Deep tunnelling of CD₃ in 1,1-dichloroethane

The CD₃ group of 1,1-dichloroethane (SMILES CC(Cl)Cl) turns about its C–C bond. In cm⁻¹, on 2π-periodic functions,

H = −2.71 d²/dφ² + V, V = 1611(1 − cos 3φ)/2 + 12(1 − cos 6φ)/2.

V was fitted to MP2/def2-TZVP energies along a relaxed scan, and F = 2.71 comes from the reduced moment of inertia; the rounded numbers define H.

The ground state, of energy E₀, has period 2π/3. The lowest level whose state gains a phase exp(2πi/3) over that angle lies higher by δ. Bound δ without subtracting two energies. All claims are about this model, not about experiment.

Bounds on E₀, δ and the integrals M and R are rounded outwards (lower ones down, upper ones up), but the tabulated q± and ψ± to the nearest. Ratios, percentages and bounds on δ come from the printed numbers.

Put θ = 3φ, let ψ be the ground state, and write M = ∫ψ² dθ and R = ∫ψ⁻² dθ over one period. Write the other state as fψ, with f(θ + 2π) = exp(2πi/3)f(θ). Then δ = min 24.39∫ψ²|f′|²/∫ψ²|f|². Over any period f changes by √3|f|, so by Cauchy–Schwarz 3|f|² ≤ R∫ψ²|f′|², and δ ≥ 73.17/(MR). Since 4·12 < 1611, V rises all the way from θ = 0 to π, and ψ falls. Now try f = 1 + (exp(2πi/3) − 1)t, with t(θ) = R⁻¹∫₀^θ ψ⁻². It has |f|² = 1 − 3t(1 − t), and ψ²t ≤ θ/R up to π, so ∫ψ²|f|² ≥ M − 3π²/R and δ ≤ 73.17/(MR − 3π²).

A rough E₀ is enough. With c = cos θ, exp(4c) has local energy 427.26 − 707.94c + 378.24c² ≥ 96, which is Barta's lower bound. The state cos^16(θ/2) has ⟨c⟩ = 16/17 and energy 24.39·16²/124 + 1611/34 + 12·33/(17·18) ≈ 50.35 + 47.38 + 1.29. So 96 ≤ E₀ ≤ 99.1.

Start at the barrier top with ψ = 1, ψ′ = 0, and follow ψ″ = qψ, q = (V − E₀)/24.39, into the well. By Sturm's comparison a larger q makes ψ larger. On 6 steps of 30°, use q₊ = (max V − 96)/24.39 or q₋ = (min V − 99.1)/24.39, with values of ψ± at each step's end:

θ | V | q₋ | q₊ | ψ₋ | ψ₊
180° to 150° | 1611.0 to 1506.1 | 57.69 | 62.12 | 26.7 | 31.0
150° to 120° | 1506.1 to 1217.3 | 45.84 | 57.81 | 980 | 1690
120° to 90° | 1217.3 to 817.5 | 29.45 | 45.97 | 18900 | 62400
90° to 60° | 817.5 to 411.8 | 12.82 | 29.58 | 154000 | 1210000
60° to 30° | 411.8 to 110.9 | 0.4845 | 12.95 | 463000 | 9950000
30° to 0° | 110.9 to 0.0 | −4.063 | 0.6116 | held | 3.03×10⁷

The first entries are cosh(7.595π/6) and cosh(7.881π/6). ψ₋ is held constant from the step on which it would turn down, since the true ψ keeps rising. Integrating exactly, M ≤ 2∫ψ₊² ≤ 4.74×10¹⁴ and R ≤ 2∫ψ₋⁻² ≤ 0.2634, which already proves δ ≥ 5.86×10⁻¹³ cm⁻¹. The table refines the steps, and its starred rows use 98.899 ≤ E₀ ≤ 98.901, from 15 plane waves and a Schur complement.

steps | M | R | δ | upper/lower | time
6 | [3.36×10¹¹, 4.74×10¹⁴] | [0.2537, 0.2634] | [5.86×10⁻¹³, 8.59×10⁻¹⁰] | 1500 | 1 ms
20 | [5.51×10¹², 4.97×10¹³] | [0.2538, 0.2551] | [5.77×10⁻¹², 5.24×10⁻¹¹] | 9.1 | 2 ms
100 | [1.31×10¹³, 2.17×10¹³] | [0.25397, 0.25437] | [1.32×10⁻¹¹, 2.20×10⁻¹¹] | 1.67 | 8 ms
500 | [1.55×10¹³, 1.83×10¹³] | [0.25401, 0.25431] | [1.57×10⁻¹¹, 1.86×10⁻¹¹] | 1.18 | 40 ms
2500 | [1.60×10¹³, 1.77×10¹³] | [0.25402, 0.25430] | [1.62×10⁻¹¹, 1.81×10⁻¹¹] | 1.12 | 200 ms
2500* | [1.616×10¹³, 1.645×10¹³] | [0.2542709, 0.2542764] | [1.749×10⁻¹¹, 1.781×10⁻¹¹] | 1.018 | 200 ms
20000* | [1.6288×10¹³, 1.6324×10¹³] | [0.25427321, 0.25427405] | [1.7628×10⁻¹¹, 1.7668×10⁻¹¹] | 1.0023 | 1.3 s

At 2500 steps the rough E₀ accounts for 84% of ln(upper/lower). In the end E₀ is known to 0.002 cm⁻¹ and δ to 4.0×10⁻¹⁴, or 0.23% of itself; subtraction would need both levels to 16 digits (uncertified, it gives 1.7648×10⁻¹¹). Half a tunnelling period of the CD₃ group in 1,1-dichloroethane is about 0.95 s. Mathieu's deep-well formula 146.34·√(2/π)·s^(3/4)·exp(−4√s), with s = 1611/24.39 ≈ 66.0517 and the term 12(1 − cos 6φ)/2 ignored, gives 2.06×10⁻¹¹, or 1.17 times the lower bound.

Gaps and ratios use the printed bounds unless stated. Intermediate decimals and uncertified values are each rounded from full precision. The final bounds are the row with 20000 steps, and the worked staircase is the first row.